Checking a proposed bound for the Majorana–Hubbard model on a strip of four triangles

The γᵢ are Hermitian, with γᵢγⱼ + γⱼγᵢ = 2δᵢⱼ, and act on 8 states, of both fermion parities. A string is a Hermitian product such as iγ₁γ₂, and squares to 1. A bound on the lowest eigenvalue E₀ is claimed by adding the numbered lines. Is the proof sound, and is the claim true?
  (a) H = iγ₁γ₂ + iγ₁γ₃ + iγ₂γ₃ + iγ₂γ₄ + iγ₃γ₄ + iγ₃γ₅ + iγ₄γ₅ + iγ₄γ₆ + iγ₅γ₆ + 3γ₁γ₂γ₄γ₆
    (1) iγ₁γ₂ ≥ −1
    (2) iγ₁γ₃ + iγ₂γ₃ + iγ₃γ₄ + 3γ₁γ₂γ₄γ₆ ≥ −2√3, as these anticommute
    (3) iγ₂γ₄ + iγ₄γ₅ + iγ₄γ₆ ≥ −√3, as these anticommute
    (4) iγ₃γ₅ + iγ₅γ₆ ≥ −√2, as these anticommute
    Claim: E₀ ≥ −1 − √2 − 3√3
  (b) H = −2iγ₁γ₂ − 2iγ₁γ₃ + iγ₂γ₃ + 2iγ₂γ₄ − 2iγ₃γ₄ + 2iγ₃γ₅ + iγ₄γ₅ − 2iγ₄γ₆ − 2iγ₅γ₆ + 2γ₁γ₂γ₄γ₆
    (1) −2iγ₁γ₂ ≥ −2
    (2) −2iγ₁γ₃ + iγ₂γ₃ − 2iγ₃γ₄ + 2iγ₃γ₅ + 2γ₁γ₂γ₄γ₆ ≥ −√17, as these anticommute
    (3) 2iγ₂γ₄ + iγ₄γ₅ − 2iγ₄γ₆ ≥ −3, as these anticommute
    (4) −2iγ₅γ₆ ≥ −2
    Claim: E₀ ≥ −7 − √17
  (c) H = 2iγ₁γ₂ − iγ₁γ₃ + 2iγ₂γ₃ + 2iγ₂γ₄ − 2iγ₃γ₄ + 2iγ₃γ₅ + 2iγ₄γ₅ − 2iγ₄γ₆ − iγ₅γ₆ + 2γ₁γ₂γ₃γ₅ − 2γ₁γ₃γ₄γ₅
    (1) 2iγ₁γ₂ + 2iγ₂γ₃ + 2iγ₂γ₄ − 2γ₁γ₃γ₄γ₅ ≥ −4, as these anticommute
    (2) −iγ₁γ₃ ≥ −1
    (3) −2iγ₃γ₄ + 2iγ₃γ₅ + 2γ₁γ₂γ₃γ₅ + 2iγ₄γ₅ ≥ −4, as these anticommute
    (4) −2iγ₄γ₆ − iγ₅γ₆ ≥ −√5, as these anticommute
    Claim: E₀ ≥ −9 − √5

Proved bounds are rounded outwards (lower ones down, upper ones up). Percentages come from the rounded numbers as printed.

(a) Line by line:
(1) (iγ₁γ₂)² = 1, so the minimum is −1.
(2) (iγ₁γ₃ + iγ₂γ₃ + iγ₃γ₄ + 3γ₁γ₂γ₄γ₆)² = 12, so the minimum is −2√3.
(3) (iγ₂γ₄ + iγ₄γ₅ + iγ₄γ₆)² = 3, so the minimum is −√3.
(4) (iγ₃γ₅ + iγ₅γ₆)² = 2, so the minimum is −√2.
The left sides add up to H. So the proof is sound, and E₀ ≥ −1 − √2 − 3√3 ≥ −7.6104.

For an upper bound, start from the state with iγ₁γ₂ = iγ₃γ₅ = iγ₄γ₆ = −1. With c = cos θ and s = sin θ, U = exp(iθG/2) has U†PU = cP + i·sPG if P anticommutes with G. Apply U in turn for
  G = iγ₂γ₆, c₁ = 15/17, s₁ = 8/17
  G = iγ₁γ₅, c₂ = 24/25, s₂ = 7/25
  G = iγ₅γ₆, c₃ = 40/41, s₃ = −9/41
Only products of the fixed strings have nonzero means in the starting state, so ⟨iγ₁γ₂⟩ = −c₁c₂ = −72/85, ⟨iγ₁γ₃⟩ = −s₂ = −7/25, ⟨iγ₂γ₃⟩ = ⟨iγ₃γ₄⟩ = 0, ⟨iγ₂γ₄⟩ = −s₁ = −8/17, ⟨iγ₃γ₅⟩ = ⟨γ₁γ₂γ₄γ₆⟩ = −c₂c₃ = −192/205, ⟨iγ₄γ₅⟩ = c₁s₃ = −135/697, ⟨iγ₄γ₆⟩ = −c₁c₃ = −600/697, ⟨iγ₅γ₆⟩ = −s₁s₂ = −56/425. This gives ⟨H⟩ = −72/85 − 7/25 − 8/17 − 192/205 − 135/697 − 600/697 − 56/425 + 3·(−192/205) ≤ −6.5302.

Hence −7.6104 ≤ E₀ ≤ −6.5302, a gap of 17% of the trial energy's depth below the spectrum's mean (at 0). Numerically (uncertified) E₀ ≈ −6.6013, so the lower bound has 93% of the slack.

(b) Line by line:
(1) (−2iγ₁γ₂)² = 4, so the minimum is −2.
(2) iγ₃γ₅ and γ₁γ₂γ₄γ₆ commute, and leave the cross term 2(2iγ₃γ₅)(2γ₁γ₂γ₄γ₆) = −8iγ₁γ₂γ₃γ₄γ₅γ₆. The square is 17 − 8iγ₁γ₂γ₃γ₄γ₅γ₆, so the minimum is −5, not −√17.
(3) (2iγ₂γ₄ + iγ₄γ₅ − 2iγ₄γ₆)² = 9, so the minimum is −3.
(4) (−2iγ₅γ₆)² = 4, so the minimum is −2.
The left sides add up to H. With line (2) corrected, the argument proves only E₀ ≥ −2 − 5 − 3 − 2 = −12, against the claimed −7 − √17 ≈ −11.1231.

For an upper bound, start from the state with iγ₁γ₂ = iγ₃γ₄ = iγ₅γ₆ = 1. Apply U in turn for
  G = iγ₄γ₅, c₁ = 3/5, s₁ = −4/5
  G = iγ₁γ₄, c₂ = 4/5, s₂ = 3/5
Then ⟨iγ₁γ₂⟩ = c₂ = 4/5, ⟨iγ₁γ₃⟩ = c₁s₂ = 9/25, ⟨iγ₂γ₃⟩ = ⟨iγ₄γ₅⟩ = 0, ⟨iγ₂γ₄⟩ = −s₂ = −3/5, ⟨iγ₃γ₄⟩ = c₁c₂ = 12/25, ⟨iγ₃γ₅⟩ = ⟨γ₁γ₂γ₄γ₆⟩ = s₁ = −4/5, ⟨iγ₄γ₆⟩ = −s₁c₂ = 16/25, ⟨iγ₅γ₆⟩ = c₁ = 3/5. This gives ⟨H⟩ = −2·(4/5) − 2·(9/25) + 2·(−3/5) − 2·(12/25) + 2·(−4/5) − 2·(16/25) − 2·(3/5) + 2·(−4/5) = −10.16. That does not contradict the claim.

On any set of mutually anticommuting strings P, Σ⟨P⟩² ≤ 1, because the operator Σ⟨P⟩P has the mean Σ⟨P⟩² and squares to that same number. These inequalities can be added with weights. The weighted sets
  2 × {iγ₁γ₂, iγ₁γ₃, iγ₂γ₃}
  3 × {iγ₁γ₂, iγ₂γ₃, iγ₂γ₄}
  6 × {iγ₁γ₃, iγ₂γ₃, iγ₃γ₄, iγ₃γ₅}
  5 × {iγ₂γ₄, iγ₃γ₄, iγ₄γ₅, iγ₄γ₆}
  1 × {iγ₄γ₅, iγ₄γ₆, iγ₅γ₆}
  6 × {iγ₄γ₅, iγ₅γ₆, γ₁γ₂γ₄γ₆}
add up to 5⟨iγ₁γ₂⟩² + 8⟨iγ₁γ₃⟩² + 11⟨iγ₂γ₃⟩² + 8⟨iγ₂γ₄⟩² + 11⟨iγ₃γ₄⟩² + 6⟨iγ₃γ₅⟩² + 12⟨iγ₄γ₅⟩² + 6⟨iγ₄γ₆⟩² + 7⟨iγ₅γ₆⟩² + 6⟨γ₁γ₂γ₄γ₆⟩² ≤ 23. By Cauchy–Schwarz, with each squared coupling divided by its coefficient in that sum,
  ⟨H⟩² ≤ 23·(4/5 + 4/8 + 1/11 + 4/8 + 4/11 + 4/6 + 1/12 + 4/6 + 4/7 + 4/6) = 521663/4620,
so E₀ ≥ −10.6262. The claim is true, though its proof was not sound.

Hence −10.6262 ≤ E₀ ≤ −10.16, a gap of 4.6% of the trial energy's depth below the spectrum's mean (at 0). Numerically E₀ ≈ −10.3812, so the lower bound has 53% of the slack.

(c) Line by line:
(1) (2iγ₁γ₂ + 2iγ₂γ₃ + 2iγ₂γ₄ − 2γ₁γ₃γ₄γ₅)² = 16, so the minimum is −4.
(2) (−iγ₁γ₃)² = 1, so the minimum is −1.
(3) iγ₃γ₅ and γ₁γ₂γ₃γ₅ commute, and leave the cross term 2(2iγ₃γ₅)(2γ₁γ₂γ₃γ₅) = −8iγ₁γ₂. The square is 16 − 8iγ₁γ₂, so the minimum is −2√6, not −4.
(4) (−2iγ₄γ₆ − iγ₅γ₆)² = 5, so the minimum is −√5.
The left sides add up to H. With line (3) corrected, the argument proves only E₀ ≥ −4 − 1 − 2√6 − √5 = −5 − √5 − 2√6 ≥ −12.1351, against the claimed −9 − √5 ≈ −11.2361.

For an upper bound, start from the state with iγ₁γ₂ = −1, iγ₃γ₄ = iγ₅γ₆ = 1. Apply U in turn for
  G = iγ₃γ₆, c₁ = 3/5, s₁ = −4/5
  G = γ₁γ₃γ₄γ₆, c₂ = 4/5, s₂ = 3/5
  G = iγ₃γ₅, c₃ = 4/5, s₃ = 3/5
Then ⟨iγ₁γ₂⟩ = −c₂ = −4/5, ⟨iγ₁γ₃⟩ = s₂s₃ = 9/25, ⟨iγ₂γ₃⟩ = s₁s₂c₃ = −48/125, ⟨iγ₂γ₄⟩ = 0, ⟨iγ₃γ₄⟩ = c₁c₃ = 12/25, ⟨iγ₃γ₅⟩ = s₁c₂ = −16/25, ⟨iγ₄γ₅⟩ = −c₁s₃ = −9/25, ⟨iγ₄γ₆⟩ = −s₁ = 4/5, ⟨iγ₅γ₆⟩ = c₁c₂c₃ = 48/125, ⟨γ₁γ₂γ₃γ₅⟩ = s₁ = −4/5, ⟨γ₁γ₃γ₄γ₅⟩ = c₁s₂ = 9/25. This gives ⟨H⟩ = 2·(−4/5) − 9/25 + 2·(−48/125) − 2·(12/25) + 2·(−16/25) + 2·(−9/25) − 2·(4/5) − 48/125 + 2·(−4/5) − 2·(9/25) = −9.992. That does not contradict the claim.

The weighted sets
  4 × {iγ₁γ₃, iγ₂γ₃, iγ₃γ₄, iγ₃γ₅}
  4 × {iγ₂γ₄, iγ₃γ₄, iγ₄γ₅, γ₁γ₂γ₃γ₅}
  4 × {iγ₁γ₂, iγ₂γ₃, iγ₂γ₄, γ₁γ₃γ₄γ₅}
  1 × {iγ₂γ₄, iγ₃γ₄, iγ₄γ₅, iγ₄γ₆}
  1 × {iγ₄γ₅, iγ₄γ₆, iγ₅γ₆}
  2 × {iγ₄γ₆, iγ₅γ₆, γ₁γ₃γ₄γ₅}
add up to 4⟨iγ₁γ₂⟩² + 4⟨iγ₁γ₃⟩² + 8⟨iγ₂γ₃⟩² + 9⟨iγ₂γ₄⟩² + 9⟨iγ₃γ₄⟩² + 4⟨iγ₃γ₅⟩² + 6⟨iγ₄γ₅⟩² + 4⟨iγ₄γ₆⟩² + 3⟨iγ₅γ₆⟩² + 4⟨γ₁γ₂γ₃γ₅⟩² + 6⟨γ₁γ₃γ₄γ₅⟩² ≤ 16. By Cauchy–Schwarz,
  ⟨H⟩² ≤ 16·(4/4 + 1/4 + 4/8 + 4/9 + 4/9 + 4/4 + 4/6 + 4/4 + 1/3 + 4/4 + 4/6) = 1052/9,
so E₀ ≥ −10.8116. The claim is true, though its proof was not sound.

Hence −10.8116 ≤ E₀ ≤ −9.992, a gap of 8.2% of the trial energy's depth below the spectrum's mean (at 0). Numerically E₀ ≈ −10.1773, so the lower bound has 77% of the slack.